Two-dimensional LiHe⁴⁺ at a bond length of 0.4 in a trap: a short moment bootstrap, with its complete proof

An electron moves in the xz plane around two fixed nuclei on the z axis: A, of charge 3, at z = −0.2, and B, of charge 2, at z = 0.2. Its distances are a from A, b from B and r from the origin. A harmonic trap of frequency 25 is centred on the origin. E is the ground-state energy. In atomic units, without the constant Coulomb energy between A and B,
  H = −∇²/2 + V, with V = −3/a − 2/b + 625r²/2.
A large variational calculation gives E ≈ −8.8779 (computed). The task is to bound E from below without a basis set, by a proof that can be checked by hand.

Use the elliptic coordinates λ = 5(a + b)/2 and μ = 5(a − b)/2, and let p = λ² − μ², so that λ ≥ 1, −1 ≤ μ ≤ 1 and V = 25(−1 + λ² + μ²)/2 − 25λ/p + 5μ/p. The lowest state is unique and has no nodes, so it is a function of λ and μ. With Δ = ∇²,
  |∇λ|² = 25(λ² − 1)/p, |∇μ|² = 25(1 − μ²)/p, ∇λ·∇μ = 0, Δλ = 25λ/p, Δμ = −25μ/p.

Let ψ be the lowest state, ⟨X⟩ the mean of X with weight |ψ|², and g = ∇ ln ψ. For any function f, ⟨f(H − E)⟩ = 0, which after integrating by parts reads
  ⟨f|g|²/2 + f(V − E) − Δf/4⟩ = 0.
For any vector field Y, integrating by parts gives
  ⟨Y·g + div Y/2⟩ = 0,
where div(h∇v) = ∇h·∇v + hΔv. Here Y and ∇f must stay bounded near the charges, have no jumps, and grow at most like a power, so that no boundary term is left. The bootstrap keeps a few of these identities, forgets that they come from a wave function, and allows any probability distribution of the configuration and of g that satisfies them. The bound is the lowest energy of any allowed distribution. An identity that this distribution already satisfies can't improve it alone. One that it violates may not either, if other distributions tie with it. To prove a bound, add the identities with multipliers, so that f and Y become sums. Completing the square in g gives
  ⟨f(V − E) − Δf/4 + div Y/2 − |Y|²/(2f)⟩ ≤ 0, provided that f ≥ 0.
So if the function in these brackets is nowhere negative with E₀ in place of E, then (E − E₀)⟨f⟩ ≥ 0, and E ≥ E₀. “Proved” means that this was verified rigorously for all configurations by Bernstein subdivision. Proved bounds are rounded outwards. Limits are for ε → 0⁺, and a vanishing probability can still add to a mean that is large there. The distributions are rounded, so they meet even the kept identities only to within about 3% of their terms.

Each round scans a list of 18 simple identities for single additions, taking each f with its matching Y. It also looks for groups, by adding all the identities up to some degree and, if they gain, dropping the least useful in turn. It sets aside additions that gain too little, are numerically doubtful, or would bring more than 6 new identities or 12 in all. Of the rest it keeps the one with the largest estimate of ln(old gap/new gap)/(n + 1), even if another has a better bound. Here n is the number of identities added, and the gap is to the computed E. Any other additions shown are picked afterwards, and only if their bounds are worse and don't nearly tie. The tests on the distributions also come afterwards, and play no part in the choice.

Start with (1) and (2):
  (1) f = 1: ⟨|g|²⟩/2 + 25⟨−1 + λ² + μ²⟩/2 − 25⟨λ/p⟩ + 5⟨μ/p⟩ − E = 0.
  (2) Y = ∇λ: ⟨∇λ·g⟩ + 25⟨λ/p⟩/2 = 0.
With f = 1 and Y = 2.5∇λ, E ≥ −55 is proved.
The allowed distribution with the lowest energy is about this one (computed), which no wave function has:
  probability 1 at λ = 1.107, μ = −1 (on the axis, 0.021 from A), with g = −2.5∇λ

Round 1. Some of the candidate identities, tested on this distribution with E = −55:
  (3) Y = ∇μ: ⟨∇μ·g⟩ − 25⟨μ/p⟩/2 = 0.
    Here the left side is 0 + 55.4 ≈ 55.4.
  (4) Y = μ∇μ: ⟨μ∇μ·g⟩ + 25⟨1/p⟩/2 − 25⟨μ²/p⟩ = 0.
    Here the left side is 0 + 55 − 111 ≈ −56.
  (5) f = μ: ⟨μ|g|²⟩/2 + 25⟨μ/p⟩/4 − 25⟨λμ/p⟩ + 5⟨μ²/p⟩ + 25⟨μ(−1 + λ² + μ²)⟩/2 − E⟨μ⟩ = 0.
    Here the left side is −78 − 28 + 123 + 22 − 15 − 55 ≈ −31.
  (6) Y = μ∇λ: ⟨μ∇λ·g⟩ + 25⟨λμ/p⟩/2 = 0.
    Here the left side is 62.5 − 61.4 ≈ 1.1.
Adding identities to those kept so far would give (computed):
  (3): E ≥ −34
  (4): E ≥ −16
  (5) and (6): E ≥ −45
Keep (4). With f = 1 and Y = 1.7∇λ − 0.83μ∇μ, E ≥ −16.6 is proved.
The allowed distribution with the lowest energy is about this one (computed), which no wave function has:
  probability 0.79 at λ = 1.157, μ = −0.35 (0.16 from A), with g = −1.7∇λ − 0.29∇μ
  probability 0.21 at λ = 1.16, μ = −1 (on the axis, 0.032 from A), with g = −1.7∇λ − 0.83∇μ

Round 2. Some of the candidate identities, tested on this distribution with E = −16.6:
  (7) Y = λ∇λ: ⟨λ∇λ·g⟩ + 25⟨λ²/p⟩ − 25⟨1/p⟩/2 = 0.
    Here the left side is −21.2 + 42.2 − 15.7 ≈ 5.3.
  (8) f = λ: ⟨λ|g|²⟩/2 − 25⟨λ/p⟩/4 − 25⟨λ²/p⟩ + 25⟨λ(−1 + λ² + μ²)⟩/2 + 5⟨λμ/p⟩ − E⟨λ⟩ = 0.
    Here the left side is 18.7 − 9.1 − 42.2 + 9.4 − 4.8 + 19.2 ≈ −8.8.
  (3) as above.
    Here the left side is −4.1 + 10.4 ≈ 6.3.
Adding identities to those kept so far would give (computed):
  (7): E ≥ −12.8
  (7) and (8): E ≥ −12.8
  (3) and (7): E ≥ −10.6
  (3): E ≥ −14.6
Keep (3) and (7). The optimum is near f = 1 and Y = (0.904 + 0.761λ)∇λ + (0.4 − 0.336μ)∇μ.
The search goes on, and adds identities in one more round. A short proof is then sought for each round in turn, from the last back, and this is the latest round that gives one. The best bound proved along the way, by Bernstein subdivision, is E ≥ −10.37, with f = 1 − 0.19μ² and Y = (1.0004 + 0.64λ − 0.3μ²)∇λ + (0.32 − 0.474μ)∇μ.

For a short proof, settle for E₀ = −10.8. Try larger and larger scales for the multipliers, rounding them to whole numbers one at a time and optimizing the rest again. The shortest proof found has f = 80 and Y = (72 + 61λ)∇λ + (32 − 27μ)∇μ. Then
  Δf = 0
  div Y = −50(44 − 36λ + 16μ − 61λ² − 27μ²)/p
  |Y|² = 25(72 + 61λ)²(λ² − 1)/p + 25(1 − μ²)(32 − 27μ)²/p
  U = f(V − E₀) − Δf/4 + div Y/2 = −(25(44 + 44λ − 61λ² − 27μ²) + 8p(17 − 125λ² − 125μ²))/p
No term of f is negative, so it remains to show that 2fU ≥ |Y|². Multiply by D = λ² − μ², which is positive:
  2DU = −2200 − 2200λ + 2778λ² + 1622μ² + 2000λ⁴ − 2000μ⁴
  D|Y|² = −104000 − 219600λ − 43200μ + 36575λ² − 7375μ² + 219600λ³ + 43200μ³ + 93025λ⁴ − 18225μ⁴
  N = D(2fU − |Y|²) = −72000 + 43600λ + 43200μ + 185665λ² + 137135μ² − 219600λ³ − 43200μ³ + 66975λ⁴ − 141775μ⁴
Put λ = 1 + w and μ = 2v − 1, with 0 ≤ v ≤ 1 and w ≥ 0. Then
  N = 412860v + 24030w − 2335660v² − 71285w² + 4191200v³ + 48300w³ − 2268400v⁴ + 66975w⁴
    = 45800v(1 − v)(3 − 7v)² + 25w(1 − 2w)²(800 + 317w) + 24060v³(1 − v) + 20v(1 − v²)(33 + 7v) + 4030w + 790w² + 35275w⁴
In the final forms, every term is a product of squares and of factors that are nonnegative in the allowed ranges, so N ≥ 0 everywhere, and E ≥ −10.8.